Closed-form bounds for a 16-site piece of the square lattice in the Hubbard model

The sites, with one orbital each, lie on a square grid:

 1   2   3   4
 5   6   7   8   9
10  11  12  13  14
        15  16

The 23 nearest-neighbour bonds are 1–2–3–4, 5–6–7–8–9, 10–11–12–13–14, 15–16, 1–5, 2–6, 3–7, 4–8, 5–10, 6–11, 7–12, 8–13, 9–14, 12–15 and 13–16. The Hamiltonian is H = −t Σ hᵢⱼ + U Σ nᵢ↑nᵢ↓, where hᵢⱼ = Σσ (c†ᵢσ cⱼσ + h.c.) hops along a bond. Here t = 1 and U = 3, so energies are in units of t.

We bracket E₀, the lowest energy of this finite lattice model with 16 electrons, from the bond graph and its spectrum. Working figures are rounded, while bounds come from interval arithmetic.

Bounds are rounded outwards (lower ones down, upper ones up), and working figures to the nearest. Gaps and percentages come from the printed bounds.

The graph is bipartite, with the eight sites 1, 3, 6, 8, 10, 12, 14 and 16 on one sublattice and eight on the other, so by Lieb's theorem the ground state has spin 0. Its adjacency matrix A has two zero eigenvalues, and the others are ±x, where y = x² solves y⁷ − 23y⁶ + 188y⁵ − 694y⁴ + 1207y³ − 926y² + 242y − 12 = 0. So x = 3.1818, 2.3907, 1.8741, 1.3862, 1.1359, 0.6100 and 0.2530. Dropping the repulsion gives E₀ ≥ −2Σx ≥ −21.664.

Langer and Mattis's bound splits H − 12 by spin, into two copies of Tσ + 0.75Σsᵢ(nᵢσ − ½), where Tσ is one spin's hopping and sᵢ = 2nᵢ,−σ − 1 = ±1 is conserved. With s the diagonal matrix of those signs, each is at least −½tr√(A² + 0.5625 − 0.75(As + sA)). Changing sign on one sublattice reverses only the last term, so by concavity it can be dropped:
E₀ ≥ 12 − tr√(A² + 0.5625) ≈ 12 − 2(3.2690 + 2.5056 + 2.0186 + 1.5761 + 1.3612 + 0.9667 + 0.7915) − 2×0.75 = −14.4774, and the certified bound is E₀ ≥ −14.478.

Counting closed walks avoids the eigenvalues. From tr A² = 46, Jensen's inequality gives E₀ ≥ 12 − 16√(23/8 + 0.5625) ≥ −17.665. The graph has 23 bonds, 49 two-bond paths, 106 three-bond paths, 24 three-armed stars, eight 4-cycles, 42 tailed 4-cycles and nine 6-cycles, so tr A⁴ = 2×23 + 4×49 + 8×8 = 306 and tr A⁶ = 2×23 + 12×49 + 6×106 + 12×24 + 48×8 + 12×42 + 12×9 = 2554. The Gauss rule with these moments of y = x² has nodes at the roots of 695y² − 6697y + 5962, 0.9925 and 8.6435, with weights 12.0632 and 3.9368. It can only overestimate √(y + 0.5625), whose fourth derivative is negative, so E₀ ≥ −14.988, which recovers 84% of the 3.187 that Jensen lost.

For upper bounds, let the two spins fill the negative levels of −A with opposite staggered potentials ±Δ. At Δ = 1, with ω = √(x² + Δ²), each eigenvalue ±x contributes −x²/ω to the hopping energy and Δ/ω to the total staggered moment.

x | eigenvalues | ω | x²/ω | Δ/ω
3.1818 | 2 | 3.3352 | 3.0355 | 0.2998
2.3907 | 2 | 2.5914 | 2.2055 | 0.3859
1.8741 | 2 | 2.1242 | 1.6534 | 0.4708
1.3862 | 2 | 1.7093 | 1.1242 | 0.5850
1.1359 | 2 | 1.5134 | 0.8526 | 0.6608
0.6100 | 2 | 1.1714 | 0.3177 | 0.8537
0.2530 | 2 | 1.0315 | 0.0621 | 0.9695
0.0000 | 2 | 1.0000 | 0.0000 | 1.0000

The hopping energy is −18.5020, and the moment per site is m = 0.65319. Each site's double occupancy is (1 − mᵢ²)/4, and uneven moments only lower the total, so this spin-density wave's repulsion is at most 12(1 − m²) ≈ 6.8801, and E₀ ≤ −11.621. A self-consistent unrestricted determinant reaches −11.651, with |n↑ − n↓| = 0.71 (9, 14, 15, 16), 0.70 (1, 4), 0.69 (10), 0.62 (5, 6, 11), 0.61 (3), 0.60 (2), 0.59 (7, 13) and 0.56 (8, 12) on the sites in brackets.

A product of singlets puts the two-electron ground state on 1–2, 3–7, 4–8, 5–10, 6–11, 9–14, 12–15 and 13–16 (1.5 − √6.25 = −1.0000 each). The other 15 bonds average to zero, so E₀ ≤ −8.000.

With the unrestricted determinant, −14.478 ≤ E₀ ≤ −11.651, a gap of 24% of that state's binding energy from separate sites. Redoing the closed-form constructions at other U gives:

U | E₀ ≥ | ≤ spin-density wave | ≤ product of singlets | gap to the best of these
0.5 | −20.043 | −19.705 | −14.124 | 1.7%
1 | −18.646 | −17.789 | −12.492 | 4.8%
2 | −16.334 | −14.335 | −9.888 | 14%
4 | −12.953 | −9.610 | −6.627 | 35%
8 | −8.913 | −5.446 | −3.777 | 64%
16 | −5.269 | −2.833 | −1.969 | 86%